Exactly solvable pieces for the spin-1/2 Heisenberg model on the J₁–J₂ pyrochlore lattice, J = (1, 1/4)

Spins 1/2 sit on the infinite J₁–J₂ pyrochlore lattice. Its 3D cell has four sites (A1 to A4), and A2(0,0,1) is A2 shifted by (0,0,1) cells. Each cell's 36 bonds form two symmetry classes:
class 1, J₁ = 1: A1–A2, A1–A2(0,0,1), A1–A3, A1–A3(1,0,0), A1–A4, A1–A4(0,1,0), A2–A3(1,0,0), A2–A3(0,0,−1), A2–A4(0,1,0), A2–A4(0,0,−1), A3–A4, A3–A4(−1,1,0) (first neighbours, making a connected net)
class 2, J₂ = 1/4: A1–A2(−1,0,0), A1–A2(0,−1,0), A1–A2(1,0,1), A1–A2(0,1,1), A1–A3(0,1,0), A1–A3(0,0,−1), A1–A3(1,−1,0), A1–A3(1,0,1), A1–A4(1,0,0), A1–A4(0,0,−1), A1–A4(−1,1,0), A1–A4(0,1,1), A2–A3, A2–A3(0,1,0), A2–A3(1,0,−1), A2–A3(1,−1,−1), A2–A4, A2–A4(1,0,0), A2–A4(0,1,−1), A2–A4(−1,1,−1), A3–A4(−1,0,0), A3–A4(0,1,0), A3–A4(−1,0,−1), A3–A4(0,1,1) (second neighbours, making a connected net)
H = Σ J Sᵢ·Sⱼ counts each bond once, with ħ = 1. Bound the ground-state energy per site, e.

Decimal bounds are rounded outwards (lower ones down, upper ones up). Gaps and percentages come from the printed numbers.

Let cₖ be the mean of ⟨S·S⟩ over class k. The classes have 3 and 6 bonds per site, so e = 3c₁ + (3/2)c₂. An operator inequality on a small piece, averaged over its symmetry copies, constrains c₁ and c₂ in any state. Minimizing e under such constraints gives a lower bound. A piece's sites are numbered as listed, and a sum of spins shares its letter with its quantum number.

Single bonds allow −3/4 ≤ c₁, c₂ ≤ 1/4, so e ≥ −27/8, with the optimum c = (−3/4, −3/4).

Stars.
(a) On the six-arm star {A1, A2, A3, A4, A2(0,0,1), A3(1,0,0), A4(0,1,0)}, K = S₂+…+S₇ and T = S₁+K give S₁·K = (1/2)T(T+1) − (1/2)K(K+1) − 3/8, with minimum −2 at (K, T) = (3, 5/2) (next −3/2 at (2, 3/2), then −1 at (1, 1/2)). Its six bonds of class 1 give 6c₁ ≥ −2, which the last optimum's −9/2 violates.
(b) On the 18-arm star {A1, A2, A3, A4, A2(−1,0,0), A2(0,−1,0), A2(0,0,1), A3(1,0,0), A3(0,1,0), A3(0,0,−1), A4(1,0,0), A4(0,1,0), A4(0,0,−1), A2(1,0,1), A2(0,1,1), A3(1,−1,0), A3(1,0,1), A4(−1,1,0), A4(0,1,1)}, K = S₂+…+S₁₉ and T = S₁+K give S₁·K = (1/2)T(T+1) − (1/2)K(K+1) − 3/8, with minimum −5 at (K, T) = (9, 17/2) (next −9/2 at (8, 15/2), then −4 at (7, 13/2)). Its six class-1 and twelve class-2 bonds give 6c₁ + 12c₂ ≥ −5, which the last optimum's −27/2 violates.
By (a) and (b), e = (3/8)(6c₁) + (1/8)(6c₁ + 12c₂) ≥ −3/4 − 5/8 = −11/8, now at c = (−1/3, −1/4).

Simplices.
(c) On the triangle {A1, A4, A2(−1,0,0)}, T = S₁+S₂+S₃ gives S₁·S₂ + S₁·S₃ + S₂·S₃ = (1/2)T(T+1) − 9/8, with minimum −3/4 at T = 1/2 (next 3/4 at 3/2). Its bonds 1–2 (class 1) and 1–3, 2–3 (class 2) give c₁ + 2c₂ ≥ −3/4, which the last optimum's −5/6 violates.
(d) The triangle {A1, A2, A4(0,1,0)} has the levels of (c). Its three bonds of class 1 give 3c₁ ≥ −3/4, which the last optimum's −1 violates.
By (c) and (d), e = (3/4)(c₁ + 2c₂) + (3/4)(3c₁) ≥ −9/16 − 9/16 = −9/8, now at c = (−1/4, −1/4).

Complete multipartite pieces.
(e) On the complete multipartite graph of 1 + 2 + 2 + 2 sites {A1, A2, A2(0,0,1), A3, A3(1,0,0), A4, A4(0,1,0)}, K = S₂+S₃, L = S₄+S₅, M = S₆+S₇ and T = S₁+K+L+M give S₁·K + S₁·L + S₁·M + K·L + K·M + L·M = (1/2)T(T+1) − (1/2)M(M+1) − (1/2)L(L+1) − (1/2)K(K+1) − 3/8, with minimum −3 at (K, L, M, T) = (1, 1, 1, 1/2) (next −2 at (0, 1, 1, 1/2)), up to swapping like groups of sites. Its twelve class-1 and six class-2 bonds give 12c₁ + 6c₂ ≥ −3, which the last optimum's −9/2 violates.
By (e), e = (1/4)(12c₁ + 6c₂) ≥ −3/4, now at c = (−1/8, −1/4).

Pieces with weighted inner bonds gain nothing, as c = (−3/20, −1/5) has the same energy and satisfies the earlier ones and all 175 inequalities kept for these pieces, which aren't listed here.

Trial states give upper bounds.
Put A3 and A4 down and A1 and A2 up in every cell. Then 8 of 12 and 16 of 24 bonds are antiparallel, so c = (−1/12, −1/12) and e ≤ −3/8 = −0.375.
On each antiparallel bond of class 1, with i up and j down, now apply exp(−2iθ SˣᵢSʸⱼ), and write s = sin θ, u = cos θ. These gates commute, and a partner of spin S shortens a site's mean spin by u^(2S). Summing 2S over a site's partners gives m = 4. With g = uᵐ⁻¹, a gated bond's ⟨S·S⟩ is multiplied by gᵢgⱼ + s(gᵢ + gⱼ), and any other's by u^(2S) for each partner that its ends don't share:
  c₁ = (1/12)u⁴ − (1/6)u⁶ − (1/3)su³
  c₂ = (1/12)u⁶ − (1/6)u⁸
At s = 0.26, c ≈ (−0.14068, −0.05842) and e ≤ −0.5096.
Or isolate the bonds {A1, A2} and {A3, A4}, repeated in every cell. Rotation-averaged ground states make all other bonds vanish. So e ≤ (−2 × 3/4)/4 = −3/8 = −0.375.

Each row keeps the pieces above it, except in the last column. Gaps run from the exact fractions above to the −0.5096 of the gated state, relative to its magnitude.
pieces added | inequalities kept for these pieces (the strongest for each left side) | e ≥ | gap | e ≥ from these and single bonds
single bonds | 4 | −3.3750 | 562% | −3.3750
stars | 4 | −1.3750 | 170% | −1.3750
simplices | 4 | −1.1250 | 121% | −1.1250
complete multipartite pieces | 15 | −0.7500 | 47% | −0.7500
pieces with weighted inner bonds | 175 | −0.7500 | 47% | −0.7500
The last column also rests on:
  12c₁ + 6c₂ ≥ −3, from weights 2 (1–2, 1–3, 2–3) and 1 (1–4, 1–5, 1–6, 1–7, 2–4, 2–5, 2–6, 2–7, 3–4, 3–5, 3–6, 3–7) on the 7-site piece {A1, A2, A3(1,0,0), A4, A4(1,0,0), A4(0,1,0), A4(0,0,−1)}
  for pieces with weighted inner bonds, e = (1/4)(12c₁ + 6c₂) ≥ −3/4
Of the inequalities kept in all rows together, 192 aren't printed above, as no bound in the table needs them.

So −0.7500 ≤ e ≤ −0.5096. With e ≤ −0.5096, single bonds and the lettered inequalities force −0.250 ≤ c₁ ≤ 0.024; −0.387 ≤ c₂ ≤ 0.161.